Young-diagram inequalities for the SU(4) sawtooth chain

For each n ∈ ℤ, the sites aₙ and bₙ have four states (colours), P swaps two sites, and

H = Σₙ [2 [P(aₙ, bₙ) + P(bₙ, aₙ₊₁)] + P(aₙ, aₙ₊₁)].

Bound the ground-state energy per cell, e, in exact rationals.

Bounds and percentage ranges are rounded outwards (lower ends down, upper ends up), but values after ≈ are rounded to the nearest. The gap and percentages come from the printed bounds.

Averaged over n, let x = ⟨P(aₙ, bₙ) + P(bₙ, aₙ₊₁)⟩/2 and y = ⟨P(aₙ, aₙ₊₁)⟩, so that e = 4x + y. A block here is two groups of sites, with one coupling inside each and one between them. The sum P(A) of all swaps in a group equals Σ(column − row) over the boxes of its Young diagram, which has at most four rows and is written by row lengths. The swaps across are P(A; B) = P(A ∪ B) − P(A) − P(B), and α⊗β → γ gives the diagrams of A, B and A ∪ B. A block's lowest level, averaged over its images under the lattice's symmetries, is a linear inequality on the means, and a linear program combines these.

Single bonds give x ≥ −1 and y ≥ −1, so e ≥ −4 − 1 = −5. Such blocks of three or four gain nothing in x and y alone.

Blocks of up to five sites:
- P(a₁, b₁, b₂, a₃; a₂) is least for [211]⊗[1] → [2111], at −5 + 2 = −3, so x + y ≥ −3/2 (the last optimum had −2).
- 2P(a₁, a₂; b₁) − P(a₁, a₂) is least for [11]⊗[1] → [111], at 2(−3 + 1) − (−1) = −3, tied with [2]⊗[1] → [21], so 4x − y ≥ −3.
Then e = (8/5)(x + y) + (3/5)(4x − y) ≥ −12/5 − 9/5 = −21/5 = −4.2. An optimal point is x = −9/10, y = −3/5. Such blocks of six gain nothing in x and y alone.

Bring in the uncoupled p = ⟨P(bₙ, bₙ₊₁)⟩ and q = ⟨P(aₙ, bₙ₊₁) + P(bₙ, aₙ₊₂)⟩/2, which must cancel in the end:
- P(a₁, b₁, a₃, b₃; a₂, b₂) is least for [211]⊗[2] → [2211], at −5 + 2 − 1 = −4, tied with [22]⊗[11] → [2211], [22]⊗[2] → [222] and [31]⊗[11] → [3111], so x + y + p + q ≥ −2.
- 2P(a₁, b₂; a₂) − P(a₁, b₂) is least for [11]⊗[1] → [111], at 2(−3 + 1) − (−1) = −3, tied with [2]⊗[1] → [21], so 2x + 2y − q ≥ −3.
- 2P(b₁, b₂; a₂) − P(b₁, b₂) is least for [11]⊗[1] → [111], at 2(−3 + 1) − (−1) = −3, tied with [2]⊗[1] → [21], so 4x − p ≥ −3.
Then e = (5/19)(4x − y) + (8/19)(x + y + p + q) + (8/19)(2x + 2y − q) + (8/19)(4x − p) ≥ −15/19 − 16/19 − 24/19 − 24/19 = −79/19 ≈ −4.1579. An optimal point is x = −17/19, y = −11/19, p = −11/19, q = 1/19.

Bring in the uncoupled r = ⟨P(aₙ, aₙ₊₂)⟩ and t = ⟨P(bₙ, bₙ₊₂)⟩, which must cancel in the end:
- 4P(a₁, b₁, b₂, a₃; a₂) − P(a₁, b₁, b₂, a₃) is least for [211]⊗[1] → [2111], at 4(−5 + 2) − (−2) = −10, tied with [31]⊗[1] → [311] and [4]⊗[1] → [41], so 6x + 8y − p − 2q − r ≥ −10.
- 2P(b₁, a₂, b₂, a₃; a₁, b₃) + 3P(b₁, a₂, b₂, a₃) is least for [1111]⊗[11] → [2211], at 2(−5 + 6 + 1) + 3×(−6) = −14, tied with [1111]⊗[2] → [3111] and [211]⊗[2] → [2211], so 13x + 5y + 5p + 7q + 2r + 2t ≥ −14.
- 4P(b₁, a₂, a₃, b₃; b₂) − P(b₁, a₂, a₃, b₃) is least for [211]⊗[1] → [2111], at 4(−5 + 2) − (−2) = −10, tied with [31]⊗[1] → [311] and [4]⊗[1] → [41], so 6x − y + 8p − 2q − t ≥ −10.
- 2P(b₁, b₃; b₂) − P(b₁, b₃) is least for [11]⊗[1] → [111], at 2(−3 + 1) − (−1) = −3, tied with [2]⊗[1] → [21], so 4p − t ≥ −3.
Then e = (76/861)(6x + 8y − p − 2q − r) + (38/861)(13x + 5y + 5p + 7q + 2r + 2t) + (11/287)(6x − y + 8p − 2q − t) + (16/287)(2x + 2y − q) + (550/861)(4x − p) + (43/861)(4p − t) ≥ −760/861 − 76/123 − 110/287 − 48/287 − 550/287 − 43/287 = −3545/861 ≈ −4.1173. An optimal point is x = −761/861, y = −167/287, p = −461/861, q = 59/861, r = 379/861, t = 739/861.

All two-group blocks of up to six among seven consecutive sites (ordered a₁, b₁, a₂, …), with 9 unknowns, give e ≥ −4.1146 from 7 inequalities, a separate certificate that is not printed. The uncoupled p, q, r and t were picked with hindsight, by trying subsets of the means in this program's certificate.

From above, take products of antisymmetrized blocks. A swap is −1 inside one, and between blocks its mean is the chance of equal colours. Periods of 1, 2, 3 and 4 cells were searched.
- Single sites, repeated every two cells: give colour 1 to a₁, colour 2 to b₁, b₂ and colour 3 to a₂. Then x = 0 and y = 0, so e ≤ 0.
- Pairs, repeated every two cells: antisymmetrize a₁b₁ in colours {1, 2} and a₂b₂ in colours {3, 4}. Then x = (−2×1 + 2×0)/4 = −1/2 and y = 0, so e ≤ −2.
- Up to four sites, repeated every two cells: antisymmetrize a₁b₁a₂b₂ in a singlet. Then x = (−3×1 + 1/4)/4 = −11/16 and y = (−1 + 1/4)/2 = −3/8, so e ≤ −25/8 = −3.125.

Numerically, weighted clusters of 8 sites certify e ≥ −3.934 (3 s), and a matrix-product state of bond dimension 32 certifies e ≤ −3.659 (4 s). The gap between the rational bounds −4.1146 (from all two-group blocks) and −25/8 is 0.990, about 20% of the best upper bound's depth below the infinite-temperature energy of 1.25. By the numerical bounds, the rational lower bound's own error is 18 to 47% of that gap.

The matrix-product state has x = −0.814, y = −0.404, p = −0.302, q = 0.169, r = 0.372 and t = 0.372 (uncertified).

With coupling J on the y bonds, e = 4x + Jy. Leaving out the uncoupled pairs, the inequalities above give:

J | optimal x, y | e ≥
0 to 4 | −9/10, −3/5 | −18/5 − (3/5)J
4 to 8 | −1/2, −1 | −2 − J